Bottom of the lowest band, from local energies, in a square lattice with plane group p4gm

A particle in the infinite continuum has H = −∇² + V, where

V = −2 C₁
C₁ = sin 2x sin y − sin x sin 2y

Lengths are in units of a/2π and energies of (2πħ/a)²/2m, for a square of side a. Reciprocal vectors G = (h, j) have integer entries, and |G|² = h² + j². Bound the least energy E₀, which is measured from V's mean.

Bounds are rounded outwards (lower ones down, upper ones up). Percentages come from the printed numbers.

Term by term V ≥ −(2×2) = −4, and subdividing the cell proves V ≥ v = −3.08. To improve on E₀ ≥ −3.08, write H = (∇ + ∇S)†·(∇ + ∇S) + ε, with S real and periodic. Here ε = V + ∇²S − |∇S|² is the local energy of exp(−S). The first term is nonnegative and annihilates exp(−S), so min ε ≤ E₀ ≤ max ε (Barta).

Build S from C₁. Each symmetrized wave C below has −∇²C = tC, so its coefficient in ∇Cᵢ·∇Cⱼ is that in CᵢCⱼ times (tᵢ + tⱼ − t)/2.

wave | t | size at most
C₁ | 5 | 2
C₂ = cos x cos y | 2 | 1
C₃ = cos 2x + cos 2y | 4 | 2
C₄ = cos 3x cos y + cos x cos 3y | 10 | 2
C₅ = cos 4x + cos 4y | 16 | 2
C₆ = cos 3x cos 3y | 18 | 1
C₇ = cos 4x cos 2y + cos 2x cos 4y | 20 | 2

C₁² = 1/2 − (1/2) C₂ − (1/4) C₃ + (1/2) C₄ − (1/4) C₅ − (1/2) C₆ + (1/4) C₇, so |∇C₁|² = 5/2 − 2 C₂ − (3/4) C₃ + (3/4) C₅ + 2 C₆ − (5/4) C₇

For S = s₁C₁, ε has mean −2.5 s₁², and its terms include C₁ times −2 − 5 s₁.

The coefficient −0.4 would make ∇²S cancel V. Taking just that, S = −0.4 C₁ gives
ε = −0.4 + 0.32 C₂ + 0.12 C₃ − 0.12 C₅ − 0.32 C₆ + 0.2 C₇.
The waves add up to at most 1.5200 in size, so E₀ ≥ −1.920.

Tuned for the true minimum, S = −0.3 C₁ gives
ε = −0.225 − 0.5 C₁ + 0.18 C₂ + 0.0675 C₃ − 0.0675 C₅ − 0.18 C₆ + 0.1125 C₇.
Subdivision proves −0.920 ≤ ε ≤ 0.77 everywhere.

Since min ε is concave in S, it can be maximized numerically, and then proved by subdivision. The listed waves join S in order of their terms' sizes in the last ε above. The shortfall is measured from the upper end of −0.40692 ≤ E₀ ≤ −0.40691, which Ritz's method and a Schur complement give in 489 fully symmetric functions (the ground state is positive, so it has that symmetry).

waves in S | rounded coefficient of C₁ | E₀ ≥ | relative shortfall | time
C₁ | −0.31 | −0.920 | 126% | 19 ms
+ C₂, C₇ | −0.36 | −0.702 | 73% | 31 ms
+ C₃, C₄, C₅, C₆ | −0.38 | −0.506 | 24% | 49 ms
+ 7 more from the previous row's ε | −0.39 | −0.426 | 4.7% | 0.1 s
+ 14 more from the previous row's ε | −0.39 | −0.4100 | 0.76% | 0.7 s

Add one wave to C₁ and optimize again. C₂ with a rounded coefficient of −0.053 gives E₀ ≥ −0.903 (removing 3.3% of the shortfall), C₃ with 0.0084 gives −0.851 (13%), C₅ with −0.0045 gives −0.818 (20%), C₆ with 0.0051 gives −0.907 (2.5%) and C₇ with 0.011 gives −0.704 (42%). C₄ removes little or nothing.

Second-order perturbation theory gives −2²×(1/2)/5 ≈ −0.4000, which is provably too high, by about 1.7% of |E₀|.